Bounds on Li₂H₂⁶⁺ (line with spacings R, 3R/2 and R, R = 1.25 bohr) carried over from other molecules

Two electrons move in the continuum around fixed nuclei: H(1), Li(1), Li(2) and H(2) lie on a line in that order, with spacings R, 3R/2 and R, where R = 1.25. In atomic units Ĥ = h₁ + h₂ + 1/r₁₂, with h = −∇²/2 − 1/r_H(1) − 3/r_Li(1) − 3/r_Li(2) − 1/r_H(2). Energies omit the nuclear repulsion, 2·3/1.25 + 9/1.875 + 2·3/3.125 + 1/4.375 ≈ 11.749. The point group is D∞h, of whose rotations about the z axis only multiples of 45° are used to sort the states. How well do certified results for other charges and sizes bound the energy E of its lowest singlet and triplet, with no new integral?

Bounds are rounded outwards (lower ones down, upper ones up), with L/κ and its weighted sum rounded down and the cost of missing charge up. Percentages come from the printed numbers.

Let another molecule have the certified lower bound L, and fit on some of these centres when enlarged κ times. Scaling gives κT − ΣZ/r + 1/r₁₂ ≥ L/κ with its charges Z, where T is the kinetic energy. Averaging over equivalent placings shares those charges out. From a library of solved molecules of comparable charge and size, a linear program picks some, with weights w that use no more repulsion than Ĥ has (Σw ≤ 1), and leave a share t = 1 − Σwκ ≥ 0 of T. If charges totalling z are missing once w is rounded down, they and tT are bounded like a hydrogenic atom, which costs z²/t for singlets and 5z²/(8t) for triplets. Then E is at least Σ wL/κ less that cost. Each row names a molecule, its charges and the centres that it is put on, and κ is the first two centres' distance here over that in the molecule (rounded up if irrational).

singlets of diatomics | L | κ | Z at H(1) | Z at Li(1) | L/κ | w
Li₂⁴⁺ (3, 3) on H(1), Li(1) | −11.539 | 1.25/2 = 0.625 | 1.5 | 1.5 | −18.463 | 0.133
Li₂⁴⁺ (3, 3) on Li(1), Li(2) | −10.670 | 1.875/3 = 0.625 | 0 | 3 | −17.072 | 0.426
B₂⁸⁺ (5, 5) on H(1), Li(2) | −29.508 | 3.125/2 = 1.5625 | 2.5 | 2.5 | −18.886 | 0.32
C₂¹⁰⁺ (6, 6) on Li(1), Li(2) | −43.354 | 1.875/1.5 = 1.25 | 0 | 6 | −34.684 | 0.12
weighted sum |  | 0.999375 | 0.9995 | 2.9975 | −19.9339 | 0.999

With z = 2·0.0005 + 2·0.0025 and t = 0.000625, E ≥ −19.9339 − 0.0576 = −19.9915.

singlets of up to three centres | L | κ | Z at H(1) | Z at Li(1) | L/κ | w
Li₂He⁶⁺ (3, 2, 3) on H(1), Li(1), Li(2) | −14.731 | 1.25/1 = 1.25 | 1.5 | 2.5 | −11.785 | 0.5
Li₂⁴⁺ (3, 3) on H(1), Li(1) | −11.539 | 1.25/2 = 0.625 | 1.5 | 1.5 | −18.463 | 1/12
Be₂⁶⁺ (4, 4) on Li(1), Li(2) | −18.805 | 1.875/2.5 = 0.75 | 0 | 4 | −25.074 | 0.375
C₂¹⁰⁺ (6, 6) on H(1), Li(1) | −44.857 | 1.25/1.25 = 1 | 3 | 3 | −44.857 | 1/24
weighted sum |  | 1 | 1 | 3 | −18.7029 | 1

No charge is missing, so E ≥ −18.7029.

singlets of up to four centres | L | κ | Z at H(1) | Z at Li(1) | L/κ | w
Li₃He⁹⁺ (3, 3, 3, 2) on H(1), Li(1), Li(2), H(2) | −19.904 | 1.25/1 = 1.25 | 2.5 | 3 | −15.924 | 0.4
Li₂⁴⁺ (3, 3) on Li(1), Li(2) | −11.539 | 1.875/2 = 0.9375 | 0 | 3 | −12.309 | 4/15
C₂¹⁰⁺ (6, 6) on Li(1), Li(2) | −44.857 | 1.875/1.25 = 1.5 | 0 | 6 | −29.905 | 1/6
weighted sum |  | 1 | 1 | 3 | −14.6362 | 5/6

No charge is missing, so E ≥ −14.6362. From above, the library's best singlet trial function for this shape, that of He₂H₂⁴⁺ (1, 2, 2, 1) on H(1), Li(1), Li(2), H(2), with κ = 5/6, has T ≤ 3.812, 1/r₁₂ ≤ 0.473 and Σ1/r ≥ 0.957 at H(1)/H(2) and 2.405 at Li(1)/Li(2), so E ≤ 3.812/(5/6)² + (0.473 − 2·0.957 − 6·2.405)/(5/6) ≤ −13.555.

triplets of diatomics | L | κ | Z at H(1) | Z at Li(1) | L/κ | w
Li₂⁴⁺ (3, 3) on H(1), Li(1) | −11.508 | 1.25/2 = 0.625 | 1.5 | 1.5 | −18.413 | 0.133
Li₂⁴⁺ (3, 3) on Li(1), Li(2) | −10.670 | 1.875/3 = 0.625 | 0 | 3 | −17.072 | 0.426
B₂⁸⁺ (5, 5) on H(1), Li(2) | −29.508 | 3.125/2 = 1.5625 | 2.5 | 2.5 | −18.886 | 0.32
C₂¹⁰⁺ (6, 6) on Li(1), Li(2) | −43.352 | 1.875/1.5 = 1.25 | 0 | 6 | −34.682 | 0.12
weighted sum |  | 0.999375 | 0.9995 | 2.9975 | −19.9270 | 0.999

With z = 2·0.0005 + 2·0.0025 and t = 0.000625, E ≥ −19.9270 − 0.0360 = −19.9630.

triplets of up to three centres | L | κ | Z at H(1) | Z at Li(1) | L/κ | w
Li₂He⁶⁺ (3, 2, 3) on H(1), Li(1), Li(2) | −14.622 | 1.25/1 = 1.25 | 1.5 | 2.5 | −11.698 | 0.504
BeLi⁵⁺ (4, 3) on H(1), Li(1) | −15.518 | 1.25/2 = 0.625 | 2 | 1.5 | −24.829 | 0.054
Be₂⁶⁺ (4, 4) on Li(1), Li(2) | −18.805 | 1.875/2.5 = 0.75 | 0 | 4 | −25.074 | 0.387
BBe⁷⁺ (5, 4) on H(1), Li(1) | −25.865 | 1.25/1.5 = 5/6 | 2.5 | 2 | −31.038 | 0.054
weighted sum |  | 0.999 | 0.999 | 2.997 | −18.6163 | 0.999

With z = 2·0.001 + 2·0.003 and t = 0.001, E ≥ −18.6163 − 0.0400 = −18.6563.

triplets of up to four centres | L | κ | Z at H(1) | Z at Li(1) | L/κ | w
Li₃He⁹⁺ (3, 3, 3, 2) on H(1), Li(1), Li(2), H(2) | −19.726 | 1.25/1 = 1.25 | 2.5 | 3 | −15.781 | 0.4
Li₂⁴⁺ (3, 3) on Li(1), Li(2) | −11.508 | 1.875/2 = 0.9375 | 0 | 3 | −12.276 | 4/15
C₂¹⁰⁺ (6, 6) on Li(1), Li(2) | −44.837 | 1.875/1.25 = 1.5 | 0 | 6 | −29.892 | 1/6
weighted sum |  | 1 | 1 | 3 | −14.5680 | 5/6

No charge is missing, so E ≥ −14.5680. From above, the library's best triplet trial function for this shape, that of He₂H₂⁴⁺ (1, 2, 2, 1) on H(1), Li(1), Li(2), H(2), with κ = 5/6, has T ≤ 4.088, 1/r₁₂ ≤ 0.421 and Σ1/r ≥ 0.975 at H(1)/H(2) and 2.440 at Li(1)/Li(2), so E ≤ 4.088/(5/6)² + (0.421 − 2·0.975 − 6·2.440)/(5/6) ≤ −13.516.

Solving this system directly shows the losses. In brackets is each bound's distance from the direct upper bound, relative to the ionization energy (the ion's ground energy, from a separate trial function, less this level's upper bound: −7.333 + 13.944 = 6.611 for ¹Σg⁺, −7.333 + 13.904 = 6.571 for ³Σu⁺):

spin | direct enclosure | direct, without electron repulsion | carried lower bounds | carried upper bound
singlet | [−13.9449211, −13.9449043] | −14.668 (11%) | −19.9915 (91%), −18.7029 (72%), −14.6362 (10%) | −13.555 (5.9%)
triplet | [−13.9042731, −13.9042545] | −14.445 (8.2%) | −19.9630 (92%), −18.6563 (72%), −14.5680 (10%) | −13.516 (5.9%)